Classical spins with pseudo-dipolar and Dzyaloshinskii–Moriya terms on the bcc lattice, with J₁, P₁, D₁ and J₂

The infinite bcc lattice consists of the integer points (x, y, z) with all three coordinates even or all odd, with metric R² = x² + y² + z². Each site has a classical unit vector S in three dimensions, and each pair of class 1 has the energy J₁ S·S′ + P₁(n·S)(n·S′) + D₁ n·(S×S′) and each pair of class 2 has the energy J₂ S·S′. For the separation (x, y, z) from S to S′, n is the shortest integer vector along it.

class | R² | example | pairs per site
1 | 3 | (0,0,0) to (1,1,1) | 4
2 | 4 | (0,0,0) to (2,0,0) | 3

Bound the ground-state energy per site, E₀, for (J₁, P₁, D₁, J₂) = (4, 2, −3, −2), (−1, −1, −5, 2), (1, −3, 4, −2) and (−4, −1, −2, 1).

Decimal bounds are rounded outwards (lower ones down, upper ones up). Gaps come from the printed bounds.

The Luttinger–Tisza method relaxes |S| = 1 on every site to ⟨|S|²⟩ = 1 on average. The energy is then a quadratic form in Fourier modes, so E₀ ≥ min λ(k), where λ is the lowest eigenvalue of Λ = ½ Σ M e^(ik·r), summed over the separations r, with M the matrix of a bond S·MS′. Here k·r = ux + vy + wz. The nonzero upper entries are
Λ(x,x) = Λ(y,y) = Λ(z,z) = 4J₁ cos u cos v cos w + 4P₁ cos u cos v cos w + J₂(cos 2u + cos 2v + cos 2w)
Λ(x,y) = −4P₁ sin u sin v cos w + 4D₁ i cos u cos v sin w
Λ(x,z) = −4P₁ sin u cos v sin w − 4D₁ i cos u sin v cos w
Λ(y,z) = −4P₁ cos u sin v sin w + 4D₁ i sin u cos v cos w

Symmetric points of the zone, with some exact eigenvalues, are:
k₁ = (0°, 0°, 0°): 4J₁ + 4P₁ + 3J₂ (×3)
k₂ = (180°, 0°, 0°): 3J₂ − 4J₁ − 4P₁ (×3)
k₃ = (90°, 90°, 0°): −4P₁ − J₂, −J₂, 4P₁ − J₂
k₄ = (90°, 90°, 90°): −3J₂ (×3)

For (4, 2, −3, −2), the largest singular value of M is 10 in class 1 and 2 in class 2, so term by term E₀ ≥ −4·10 − 3·2 = −46.
In floating point, λ = 18, −30, −6, 6 at the symmetric points. The least found is −32.4278, at k = (167.1°, 12.9°, 12.9°). A grid of N steps along each reciprocal period misses at most B(2π/N)²/8, where B sums bounds on Λ's second derivatives in those phases. With B = 84, the grids N = 8, 64, 8192 (refined only where needed, in interval arithmetic) have the least λ = −31.9280, −32.4229, −32.42776, and so prove E₀ ≥ −38.5, −32.525, −32.4278, in 1 s.
Coplanar spins, optimized in the 7-site cell with periods (2,0,0), (0,2,0), (1,1,7) (directions not listed), have energies per site, coupling by coupling, of (−14.41550, −7.20775, −5.20660, −5.24698) and E ≤ −32.0768. Coplanar spins at azimuth k·r on the site at r, with k = (167.1°, 12.9°, 12.9°), all at polar angle 90° (as whenever none is given), turning right-handedly about (1,−1,−1) and averaged over a common phase, have energies (−14.81886, −7.79809, −4.40890, −5.40191) and E ≤ −32.4277. So −32.4278 ≤ E₀ ≤ −32.4277. Relative to the size of the upper bound, the gaps were 42% (terms) and 0.00031% (Luttinger–Tisza, all from the grid and rounding).

For (−1, −1, −5, 2), the largest singular value of M is √76 in class 1 and 2 in class 2, so term by term E₀ ≥ −4·√76 − 3·2 ≥ −40.88.
Here λ = −2, 14, −6, −6 at the symmetric points. The least found is −19.1265, at k = (73.9°, 0°, 0°). With B = 84, the grids N = 8, 64, 8192 have the least λ = −18.4361, −19.1240, −19.12649, and so prove E₀ ≥ −25.0, −19.226, −19.1265, in 0.9 s.
Coplanar spins, optimized in the 5-site cell with periods (2,0,0), (0,2,0), (1,1,5) (directions not listed), have energies (−1.2360680, −1.2360680, −19.0211300, 2.3819661) and E ≤ −19.1112. Coplanar spins with k = (73.9°, 0°, 0°), turning right-handedly about (1,0,0) and averaged over a common phase, have energies (−1.10926, −1.10926, −19.21558, 2.30761) and E ≤ −19.1264. So −19.1265 ≤ E₀ ≤ −19.1264. The gaps were 114% (terms) and 0.00052% (Luttinger–Tisza, all from the grid and rounding).

For (1, −3, 4, −2), the largest singular value of M is 8 in class 1 and 2 in class 2, so term by term E₀ ≥ −4·8 − 3·2 = −38.
Here λ = −14, 2, −10, 6 at the symmetric points. The least found is −21.5294, at k = (34.1°, 34.1°, 0°). With B = 72, the grids N = 8, 64, 8192 have the least λ = −21.0951, −21.5287, −21.5294, and so prove E₀ ≥ −26.7, −21.616, −21.5295, in 3 s. The eigenvector there is elliptical, with axis ratio 0.84.
Coplanar spins, optimized in the 5-site cell with periods (1,1,1), (1,−1,1), (−5,1,5) (directions not listed), have energies (2.6123, −10.1447, −10.6526, −3.2245) and E ≤ −21.4095. So −21.5295 ≤ E₀ ≤ −21.4095. The gaps were 77% (terms) and 0.56% (Luttinger–Tisza).

For (−4, −1, −2, 1), the largest singular value of M is 7 in class 1 and 1 in class 2, so term by term E₀ ≥ −4·7 − 3·1 = −31.
Here λ = −17, 23, −5, −3 at the symmetric points. The least found is −19.0419, at k = (16.1°, 16.1°, 16.1°). With B = 60, the grids N = 8, 64, 8192 have the least λ = −18.9605, −19.0376, −19.0419, and so prove E₀ ≥ −23.6, −19.110, −19.0420, in 2 s.
Coplanar spins, optimized in the 8-site cell with periods (1,1,1), (1,−1,1), (8,0,−8) (directions not listed), have energies (−13.653736, −3.716511, −3.997780, 2.413434) and E ≤ −18.9545. Coplanar spins with k = (16.1°, 16.1°, 16.1°), turning right-handedly about (1,1,1) and averaged over a common phase, have energies (−14.19027, −3.84312, −3.54708, 2.53858) and E ≤ −19.0418. So −19.0420 ≤ E₀ ≤ −19.0418. The gaps were 63% (terms) and 0.0011% (Luttinger–Tisza, all from the grid and rounding).